Ground-state bootstrap of a Kerr oscillator and one linear mode

Bosonic modes a and b have, with no cut-off on the number of quanta,
  H = a†²a² − a†a + 4b†b − 0.5(a†b + b†a).
Bound its lowest eigenvalue E₀ on both sides.

Bounds, including derived ones, are rounded outwards (lower ones down, upper ones up). Widths, growth factors and percentages come from the printed numbers, and keep two significant digits.

H conserves a†a + b†b. Means are taken in a ground state, averaged over all phase rotations that fix H and complex conjugation, so they are real. The equations of motion are
  [a, H] = 2a†a² − a − 0.5b
  [b, H] = −0.5a + 4b
Stationarity, ⟨[O, H]⟩ = 0, gives
  O = a†b: −2⟨a†b†a²⟩ − 0.5⟨a†a⟩ + 5⟨b†a⟩ + 0.5⟨b†b⟩ = 0
No operator lowers the ground energy, so ⟨O†[H, O]⟩ ≥ 0:
  O = a: −2⟨a†²a²⟩ + ⟨a†a⟩ + 0.5⟨b†a⟩ ≥ 0
  O = a†: 2⟨a†²a²⟩ + 3⟨a†a⟩ − 0.5⟨b†a⟩ − 1 ≥ 0
  O = b: 0.5⟨b†a⟩ − 4⟨b†b⟩ ≥ 0
  O = b†: −0.5⟨b†a⟩ + 4⟨b†b⟩ + 4 ≥ 0
  O = a†a: 0.5⟨b†a⟩ ≥ 0
  O = a†b: 2⟨a†²b†a²b⟩ + 0.5⟨a†b†a²⟩ − ⟨a†b†ab⟩ − 0.5⟨b†²ab⟩ + 0.5⟨b†a⟩ − 5⟨b†b⟩ ≥ 0

A product of two consecutive integers is nonnegative, so it may be subtracted:
  H − 0.532(a†a − 1)(a†a − 2) = 0.468a†²a² + 0.064a†a − 0.5(a†b + b†a) + 4b†b − 1.064
This equals −1.064 + 0.468(a†²)(a²) + v†Gv, where the positive pivots of G's Gaussian elimination show that it is a sum of squares:
  v = (b, a), G = [4, −0.5; −0.5, 0.064], pivots ≈ 4.0, 0.0015
    v†Gv = 0.064a†a − 0.5(a†b + b†a) + 4b†b
So E₀ ≥ −1.064. With squares only, the optimum has ⟨(a†a − 1)(a†a − 2)⟩ = −0.030, which no whole number of quanta allows. Imposing (a†a − 1)(a†a − 2) ≥ 0, chosen near the mean number of quanta that diagonalization gives, closes 6.9% of its distance from the best upper bound found below.

By themselves, squares O†O with O above weight 2 add nothing, since their leading terms can't cancel. They count in the rows that impose both ⟨O†O⟩ ≥ 0 and ⟨O†[H, O]⟩ ≥ 0, which do not use the products. The weights are 1 for a and 2 for b. The table has the least and greatest ⟨H⟩ that the constraints allow, for all O up to a weight, from exactly checked semidefinite duals. The width between them is relative to 0.768, the best upper bound's gain over the best coherent state, whose energy is about −0.282.

constraints | free moments | lower | upper | width | seconds
squares only | 4 | −1.06348 | none | — | 0.03
squares and such products | 4 | −1.06251 | none | — | 0.03
both, weight 2 | 5 | −1.06348 | −0.141 | 1.2 | 0.08
both, weight 3 | 9 | −1.049509757 | −1.0474 | 0.0027 | 0.1
both, weight 4 | 14 | −1.049509757 | −1.049509756 | 1.3×10⁻⁹ | 0.1

A trial state with 30 oscillator states a mode gives E₀ ≤ −1.049509756. With constraints left out at weight 3, and a looser tolerance that alone can cost up to 8×10⁻⁹, each bound's distance from the opposite end of the best interval, [−1.049509757, −1.049509756], grows by the factor in brackets:

restriction | lower | upper
O above weight 2 only annihilates | −1.064 (×1.4×10⁷) | −0.141 (×430)
O above weight 2 has at most one creation operator | −1.049509759 (×3.0) | −0.385 (×310)
no O above weight 2 mixes modes | −1.061 (×1.1×10⁷) | −0.776 (×130)
⟨O†[H, O]⟩ ≥ 0 only to weight 2, stationarity kept | −1.061 (×1.1×10⁷) | −0.141 (×430)
⟨O†O⟩ only to weight 2 | −1.062 (×1.2×10⁷) | −0.774 (×130)

With ⟨H⟩ at most the trial state's energy, the constraints bound other means, beside uncertified values.

mean of | certified at weight 3 | an optimum with squares only
a†a | [0.99029, 0.99030] | 1.03
b†b | [0.009709, 0.009710] | 0.016
a†²a² | [−0.00001, 0.00001] | 0.032
a†b + b†a | [0.19611, 0.19612] | 0.26
a†b†ab | [−0.00001, 0.00001] | not fixed

The best coherent state, rounded to a = 0.7 and b = 0.1, gives E₀ ≤ −0.279. On the Fock states |0, 1⟩, |1, 0⟩,
  H = [4, −0.5; −0.5, −1],
and the vector (0.1, 1) gives E₀ ≤ −1.04950. The ratio ⟨a†²a²⟩/⟨a†a⟩² is in [0, 0.0001], so the number distribution is narrower than Poisson's. The covariance of a†a and b†b is negative, in [−0.009626, −0.009604].